A one-dimensional cluster A₃BC with contact forces

The real line holds three bosons A of mass 1, one particle B of mass 9 and a fixed centre C. H = Σpᵢ²/2mᵢ + Σgᵢⱼδ(xᵢ − xⱼ) over ten pairs (ħ = 1), where g(AA) = −1, g(AB) = −1, g(AC) = −2 and g(BC) = −1. Is A₃BC stable, and where is the bottom E of its spectrum?

Decimal bounds, including those on the margin of stability, are rounded outwards (lower ones down, upper ones up). Percentages come from the printed bounds.

A pair of reduced mass μ has the cusp exp(−κ|x|), with κ = −μg: κ(AA) = 1 × 1/2 = 1/2, κ(AB) = 1 × 9/10 = 9/10, κ(AC) = 2 × 1 = 2 and κ(BC) = 1 × 9 = 9. So A₂ is bound at −½ × 1/2 × 1 = −1/4, AB is bound at −½ × 9/10 × 1 = −9/20, AC is bound at −½ × 2 × 2 = −2 and BC is bound at −½ × 9 × 1 = −9/2.

Share each particle's kinetic energy equally among its attractive pairs (four for A, four for B), which then have reduced masses μ(AA) = 2, μ(AB) = 18/5, μ(AC) = 4 and μ(BC) = 36. That gives E ≥ −Σμg²/2 = −252/5 = −50.4000.

Barta: E is at least the least Hψ/ψ of any positive ψ. The product ψ of the ten cusps cancels every δ, and decays in each gap at the rate a = Σκ of the pairs spanning it. With vᵢ = −∂ᵢ ln ψ/mᵢ, the ten orderings up to reflection have
ordering | a | v | Hψ/ψ = −Σ½mv² | probability, rounded to sum to 1
AAABC | 39/10, 34/5, 87/10, 15 | −39/10, −29/10, −19/10, −7/10, 0 | −791/50 | 0.0980
AAACB | 39/10, 34/5, 87/10, 117/10 | −39/10, −29/10, −19/10, 0, 13/10 | −1061/50 | 0.1256
AABAC | 39/10, 34/5, 149/10, 15 | −39/10, −29/10, −9/10, −1/10, 0 | −773/50 | 0.0572
AABCA | 39/10, 34/5, 149/10, 39/10 | −39/10, −29/10, −9/10, 0, 39/10 | −1153/50 | 0.2201
AACAB | 39/10, 34/5, 69/5, 117/10 | −39/10, −29/10, 0, 21/10, 13/10 | −1081/50 | 0.0792
AACBA | 39/10, 34/5, 69/5, 39/10 | −39/10, −29/10, 0, 11/10, 39/10 | −1243/50 | 0.2376
ABAAC | 39/10, 69/5, 149/10, 15 | −39/10, −11/10, −11/10, −1/10, 0 | −683/50 | 0.0282
ABACA | 39/10, 69/5, 149/10, 39/10 | −39/10, −11/10, −11/10, 0, 39/10 | −1063/50 | 0.1085
ACAAB | 39/10, 149/10, 69/5, 117/10 | −39/10, 0, 11/10, 21/10, 13/10 | −901/50 | 0.0362
BAAAC | 117/10, 69/5, 149/10, 15 | −13/10, −21/10, −11/10, −1/10, 0 | −521/50 | 0.0094
The least value, in AACBA, proves E ≥ −1243/50 = −24.8600. The probabilities go as 1/Πa, and averaging with their unrounded values gives E ≤ −21.2367.

The v need not be a gradient. Squaring ∂ᵢ + mᵢvᵢ proves E ≥ −max Σ½mv² whenever the separation speeds of two neighbours, before and after their exchange, add up to at least −2g: 2 for AA, 2 for AB, 4 for AC and 2 for BC. The centre C keeps v = 0. The optimum rounds to this, with v reversed and negated in mirror images.
ordering | v | Σ½mv²
AAABC | −4.41, −3.41, −2.41, −0.84, 0 | 21.61735
AAACB | −4.11, −3.11, −2.11, 0, 1.16 | 21.56335
AABAC | −4.33, −3.33, −1.19, −0.76, 0 | 21.58015
AABCA | −3.97, −2.97, −0.95, 0, 3.24 | 21.60095
AACAB | −3.74, −2.74, 0, 1.89, 1.41 | 21.4801
AACBA | −3.67, −2.67, 0, 1.05, 3.53 | 21.4906
ABAAC | −4.25, −1.55, −1.69, −0.69, 0 | 21.5086
ABACA | −3.9, −1.31, −1.33, 0, 3.31 | 21.68995
ACAAB | −3.38, 0, 1.26, 2.26, 1.67 | 21.60985
BAAAC | −1.92, −2.62, −1.62, −0.62, 0 | 21.5254
In AACBA, for instance, AA has 2 × 1 = 2, AC has 2.67 + 1.33 = 4 with ACABA, CB has 1.05 + 0.95 = 2 with AABCA and BA has 2.48 − 0.48 = 2 with AACAB. Hence E ≥ −21.68995.

For an upper bound, let the rate in a gap depend freely on the two groups that it separates: a = 3.7 for A–A₂BC, 12.1 for B–A₃C, 16.4 for C–A₃B, 6.7 for A₂–ABC, 14.2 for AB–A₂C, 15.6 for AC–A₂B and 8.9 for BC–A₃.
ordering | probability | v | Σ½mv² | contacts Σga
AAABC | 0.0910 | −3.7, −3, −2.2, −5/6, 0 | 16.89 | −3.7 − 6.7 − 8.9 − 16.4 = −35.7
AAACB | 0.1233 | −3.7, −3, −2.2, 0, 121/90 | 21.90 | −3.7 − 6.7 − 17.8 − 12.1 = −40.3
AABAC | 0.0519 | −3.7, −3, −89/90, −0.8, 0 | 16.07 | −3.7 − 6.7 − 15.6 − 32.8 = −58.8
AABCA | 0.2301 | −3.7, −3, −89/90, 0, 3.7 | 22.59 | −3.7 − 6.7 − 15.6 − 7.4 = −33.4
AACAB | 0.0773 | −3.7, −3, 0, 2.1, 121/90 | 21.68 | −3.7 − 13.4 − 28.4 − 12.1 = −57.6
AACBA | 0.2527 | −3.7, −3, 0, 7/6, 3.7 | 24.32 | −3.7 − 13.4 − 14.2 − 3.7 = −35
ABAAC | 0.0245 | −3.7, −7/6, −1.4, −0.8, 0 | 14.27 | −3.7 − 14.2 − 15.6 − 32.8 = −66.3
ABACA | 0.1085 | −3.7, −7/6, −1.4, 0, 3.7 | 20.80 | −3.7 − 14.2 − 31.2 − 7.4 = −56.5
ACAAB | 0.0332 | −3.7, 0, 1.4, 2.1, 121/90 | 18.16 | −7.4 − 31.2 − 14.2 − 12.1 = −64.9
BAAAC | 0.0075 | −121/90, −2.1, −1.4, −0.8, 0 | 11.64 | −12.1 − 14.2 − 15.6 − 32.8 = −74.7
The unrounded entries give E ≤ −21.3350, and sums of 3, 8 and 24 such functions, with identical particles told apart and then symmetrized, give −21.3814, −21.4034 and −21.4292 (3.8 s).

Against E ≤ −21.4292, relative gaps are 135% for shared kinetic energy, 16% for Barta and 0.63% for the unrounded v, whose bound is −21.5634 (30 ms). Uncertified, the optimum's multipliers (and the trial state) give probability 0.286 (0.265) to AACBA, 0.241 (0.232) to AABCA and 0.124 (0.124) to AAACB, the trial state's three likeliest orderings, while ⟨δ⟩ is 1.93 (1.89) for AA, 2.82 (2.78) for AB, 3.14 (3.12) for AC and 10.04 (10.10) for BC.

The same bound on the fragments gives thresholds of at least −14.1164 for A + A₂BC, at least −9.8168 for B + A₃C, at least −8.7621 for A₂ + ABC, at least −5.6383 for AB + A₂C, −11/2 for BC + A₃, at least −3.5439 for AC + A₂B and at least −3.5313 for C + A₃B. So A₃BC is stable, by at least 7.3128, or about 34% of |E|.